Five spins coupled to two boson modes

X and Z are Pauli matrices, a string is a product of them, and a₁ and a₂ annihilate bosons. Enclose the lowest eigenvalue E₀ of
  (a) H = −X₁ − 4X₂ − 4X₃ − X₄ − 3X₅ + a₁†a₁ + (a₁ + a₁†)(2Z₁ + 2Z₃ + Z₅) + a₂†a₂ + (a₂ + a₂†)(Z₂ + Z₄ + Z₅)
  (b) H = −4X₁ − 3X₂ − 2X₃ − 4X₄ − X₅ + a₁†a₁ + (a₁ + a₁†)(Z₁ + Z₃ + 2Z₅) + 4a₂†a₂ + (a₂ + a₂†)(Z₂ + Z₄ − Z₅)
  (c) H = −3X₁ − 3X₂ − 4X₃ − 3X₄ − 3X₅ + a₁†a₁ + (a₁ + a₁†)(Z₁ + Z₃ + 2Z₅) + a₂†a₂ + (a₂ + a₂†)(Z₂ + Z₄ − Z₅)

Bounds are rounded outwards (lower ones down, upper ones up). Percentages come from the rounded numbers as printed.

(a) A mode of frequency ω that couples to a spin operator Q has ωa†a + (a + a†)Q = ω(a + Q/ω)†(a + Q/ω) − Q²/ω. The first term is nonnegative, and is dropped. Here Q²/ω is
  (2Z₁ + 2Z₃ + Z₅)²/1 = 9 + 8Z₁Z₃ + 4Z₁Z₅ + 4Z₃Z₅, for a₁
  (Z₂ + Z₄ + Z₅)²/1 = 3 + 2Z₂Z₄ + 2Z₂Z₅ + 2Z₄Z₅, for a₂
so H ≥ −12 + K, with K = −X₁ − 4X₂ − 4X₃ − X₄ − 3X₅ − 8Z₁Z₃ − 4Z₁Z₅ − 4Z₃Z₅ − 2Z₂Z₄ − 2Z₂Z₅ − 2Z₄Z₅. On any set of mutually anticommuting strings P, Σ⟨P⟩² ≤ 1, because the operator Σ⟨P⟩P has the mean Σ⟨P⟩² and squares to that same number. These inequalities can be added with weights. The weighted sets
  3 × {X₁, Z₁Z₃}
  9 × {X₃, Z₁Z₃}
  4 × {X₂, Z₂Z₄}
  6 × {X₅, Z₁Z₅}
  4 × {X₂, Z₂Z₅}
  3 × {X₃, Z₃Z₅}
  3 × {X₅, Z₃Z₅}
  3 × {X₄, Z₄Z₅}
add up to 3⟨X₁⟩² + 8⟨X₂⟩² + 12⟨X₃⟩² + 3⟨X₄⟩² + 9⟨X₅⟩² + 12⟨Z₁Z₃⟩² + 6⟨Z₁Z₅⟩² + 6⟨Z₃Z₅⟩² + 4⟨Z₂Z₄⟩² + 4⟨Z₂Z₅⟩² + 3⟨Z₄Z₅⟩² ≤ 35. By Cauchy–Schwarz, with each squared coupling divided by its coefficient in that sum,
  ⟨K⟩² ≤ 35·(1/3 + 16/8 + 16/12 + 1/3 + 9/9 + 64/12 + 16/6 + 16/6 + 4/4 + 4/4 + 4/3) = 665,
so E₀ ≥ −12 − √665 ≥ −37.7876.

For an upper bound, give the spins (⟨Z⟩, ⟨X⟩) = (−1, 0), (−0.8, 0.6), (−0.96, 0.28), (−0.96, 0.28), (−0.96, 0.28), so that ⟨Q⟩ is −4.88 for a₁ and −2.72 for a₂. A coherent state with a = −⟨Q⟩/ω adds −⟨Q⟩²/ω, and ⟨H⟩ = −4·0.6 − 4·0.28 − 0.28 − 3·0.28 − 23.8144 − 7.3984 = −35.8528.

Hence −37.7876 ≤ E₀ ≤ −35.8528, a gap of 5.4% of the trial energy's depth below the mean over all spin states with no bosons (at 0).

(b) Here Q²/ω is
  (Z₁ + Z₃ + 2Z₅)²/1 = 6 + 2Z₁Z₃ + 4Z₁Z₅ + 4Z₃Z₅, for a₁
  (Z₂ + Z₄ − Z₅)²/4 = 3/4 + (1/2)Z₂Z₄ − (1/2)Z₂Z₅ − (1/2)Z₄Z₅, for a₂
so H ≥ −27/4 + K, with K = −4X₁ − 3X₂ − 2X₃ − 4X₄ − X₅ − 2Z₁Z₃ − 4Z₁Z₅ − 4Z₃Z₅ − (1/2)Z₂Z₄ + (1/2)Z₂Z₅ + (1/2)Z₄Z₅. The weighted sets
  3 × {X₁, Z₁Z₃}
  1 × {X₂, Z₂Z₄}
  2 × {X₄, Z₂Z₄}
  6 × {X₁, Z₁Z₅}
  3 × {X₂, Z₂Z₅}
  4 × {X₃, Z₃Z₅}
  2 × {X₅, Z₃Z₅}
  3 × {X₄, Z₄Z₅}
add up to 9⟨X₁⟩² + 4⟨X₂⟩² + 4⟨X₃⟩² + 5⟨X₄⟩² + 2⟨X₅⟩² + 3⟨Z₁Z₃⟩² + 6⟨Z₁Z₅⟩² + 6⟨Z₃Z₅⟩² + 3⟨Z₂Z₄⟩² + 3⟨Z₂Z₅⟩² + 3⟨Z₄Z₅⟩² ≤ 24. By Cauchy–Schwarz,
  ⟨K⟩² ≤ 24·(16/9 + 9/4 + 4/4 + 16/5 + 1/2 + 4/3 + 16/6 + 16/6 + (1/4)/3 + (1/4)/3 + (1/4)/3) = 5632/15,
so E₀ ≥ −26.1270.

For an upper bound, give the spins (⟨Z⟩, ⟨X⟩) = (0.8, 0.6), (−0.28, 0.96), (0.96, 0.28), (−0.28, 0.96), (1, 0), so that ⟨Q⟩ is 3.76 for a₁ and −1.56 for a₂. Then ⟨H⟩ = −4·0.6 − 3·0.96 − 2·0.28 − 4·0.96 − 14.1376 − 0.25·2.4336 = −24.426.

Hence −26.1270 ≤ E₀ ≤ −24.426, a gap of 7.0% of the trial energy's depth below the mean over all spin states with no bosons (at 0).

(c) Here Q²/ω is
  (Z₁ + Z₃ + 2Z₅)²/1 = 6 + 2Z₁Z₃ + 4Z₁Z₅ + 4Z₃Z₅, for a₁
  (Z₂ + Z₄ − Z₅)²/1 = 3 + 2Z₂Z₄ − 2Z₂Z₅ − 2Z₄Z₅, for a₂
so H ≥ −9 + K, with K = −3X₁ − 3X₂ − 4X₃ − 3X₄ − 3X₅ − 2Z₁Z₃ − 4Z₁Z₅ − 4Z₃Z₅ − 2Z₂Z₄ + 2Z₂Z₅ + 2Z₄Z₅. The weighted sets
  2 × {X₁, Z₁Z₃}
  1 × {X₂, Z₂Z₄}
  1 × {X₄, Z₂Z₄}
  1 × {X₁, Z₁Z₅}
  3 × {X₅, Z₁Z₅}
  2 × {X₂, Z₂Z₅}
  4 × {X₃, Z₃Z₅}
  2 × {X₄, Z₄Z₅}
add up to 3⟨X₁⟩² + 3⟨X₂⟩² + 4⟨X₃⟩² + 3⟨X₄⟩² + 3⟨X₅⟩² + 2⟨Z₁Z₃⟩² + 4⟨Z₁Z₅⟩² + 4⟨Z₃Z₅⟩² + 2⟨Z₂Z₄⟩² + 2⟨Z₂Z₅⟩² + 2⟨Z₄Z₅⟩² ≤ 16. By Cauchy–Schwarz,
  ⟨K⟩² ≤ 16·(9/3 + 9/3 + 16/4 + 9/3 + 9/3 + 4/2 + 16/4 + 16/4 + 4/2 + 4/2 + 4/2) = 512,
so E₀ ≥ −9 − 16√2 ≥ −31.6275.

For an upper bound, give the spins (⟨Z⟩, ⟨X⟩) = (−0.96, 0.28), (0.8, 0.6), (−0.8, 0.6), (0.8, 0.6), (−0.96, 0.28), so that ⟨Q⟩ is −3.68 for a₁ and 2.56 for a₂. Then ⟨H⟩ = −3·0.28 − 3·0.6 − 4·0.6 − 3·0.6 − 3·0.28 − 13.5424 − 6.5536 = −27.776.

Hence −31.6275 ≤ E₀ ≤ −27.776, a gap of 14% of the trial energy's depth below the mean over all spin states with no bosons (at 0).